Hydrogen in a hard sphere with a field gradient

In atomic units and without spin, H = ½p² − 1/r − 0.06(2z² − x² − y²) in the continuum ball r < 3, with ψ = 0 at its wall. Enclose E, the lowest level with L_z = 0 and odd parity in z. Levels are counted within that sector.

Bounds are rounded outwards (lower ones and floors down, upper ones up). Gaps come from the printed numbers.

Split off U = −0.06(2z² − x² − y²), which is at least −1.08 in the ball. The rest separates, and local energies bound its first levels:
level | orbital | at least | with U = −1.08
1 | 2p | 0.481 | −0.599
2 | 4f | 2.203 | 1.123
3 | 3p | 2.516 | 1.436
4 | 6h | 4.398 | 3.318

Try f = r(3 − r)Y(1, 0), where Y(ℓ, m) are normalized spherical harmonics with Condon–Shortley signs.
  (2z² − x² − y²)Y(1, 0) = r²[(4/5)Y(1, 0) + (6√21/35)Y(3, 0)], and ⟨r²⟩ = 15/4.
With ⟨½p²⟩ = 7/6 and ⟨1/r⟩ = 7/12, E ≤ 7/6 − 7/12 − 0.18 ≤ 0.404, and the variance is 0.4361. Temple's bound E ≥ ⟨H⟩ − variance/(ρ − ⟨H⟩) needs a floor ρ under level 2 but above ⟨H⟩, and 1.123 is one.

To raise it, replace U by sU − 1.08(1 − s), so that every level rises with s. A floor ρ for one level then stays valid at larger s. There, each negative root of (H − ρ)v = μ(H − ρ)²v in a basis gives a floor ρ + 1/μ for one of the levels below (Lehmann). With 56 polynomials, and each s chosen beforehand from their Ritz values:
s | floor used | new floors, from level 1 | seconds, given the matrices
1 | 3.318 for level 4 | 0.315, 2.015, 2.407 | 0.005
With ρ = 2.015 as the floor for level 2, the single function f gives about 0.4033 − 0.4361/1.612, so E ≥ 0.13.

Lehmann's lower bound is Temple's for the best mixture. Here it and Ritz's upper bound use polynomials in r, x, y and z that vanish at the wall, and Δ ≈ 1.70 is the distance to level 2.
degree | functions | Lehmann from 1.123 | Lehmann from 2.015 | Ritz | gap/Δ | seconds, given the matrices
2 | 1 | −0.21 | 0.13 | 0.41 | 0.16 | 0.004
3 | 2 | 0.295 | 0.315 | 0.333 | 0.011 | 0.005
4 | 4 | 0.302 | 0.3154 | 0.3188 | 0.0020 | 0.005
5 | 6 | 0.31526 | 0.31574 | 0.31589 | 8.8e-5 | 0.003
6 | 9 | 0.31542 | 0.315766 | 0.315797 | 1.8e-5 | 0.003
8 | 16 | 0.3157663 | 0.31576817 | 0.31576867 | 2.9e-7 | 0.003

The best function has ⟨2z² − x² − y²⟩ ≈ 3.10 (f has 3.00), and its largest weights are 0.9906 on Y(1, 0), 0.0093 on Y(3, 0) and 2.7e-5 on Y(5, 0) (uncertified).

Scaling the applied field:
factor | steps in s | level 2's floor before | after | lower | upper
0.1 | 0 | 2.095 | 2.095 | 0.46644 | 0.46645
0.3 | 1 | 1.879 | 2.157 | 0.43572 | 0.43573
0.7 | 1 | 1.447 | 2.080 | 0.36961 | 0.36962
1 | 1 | 1.123 | 2.015 | 0.31576 | 0.31577
1.3 | 1 | 0.799 | 1.945 | 0.25807 | 0.25808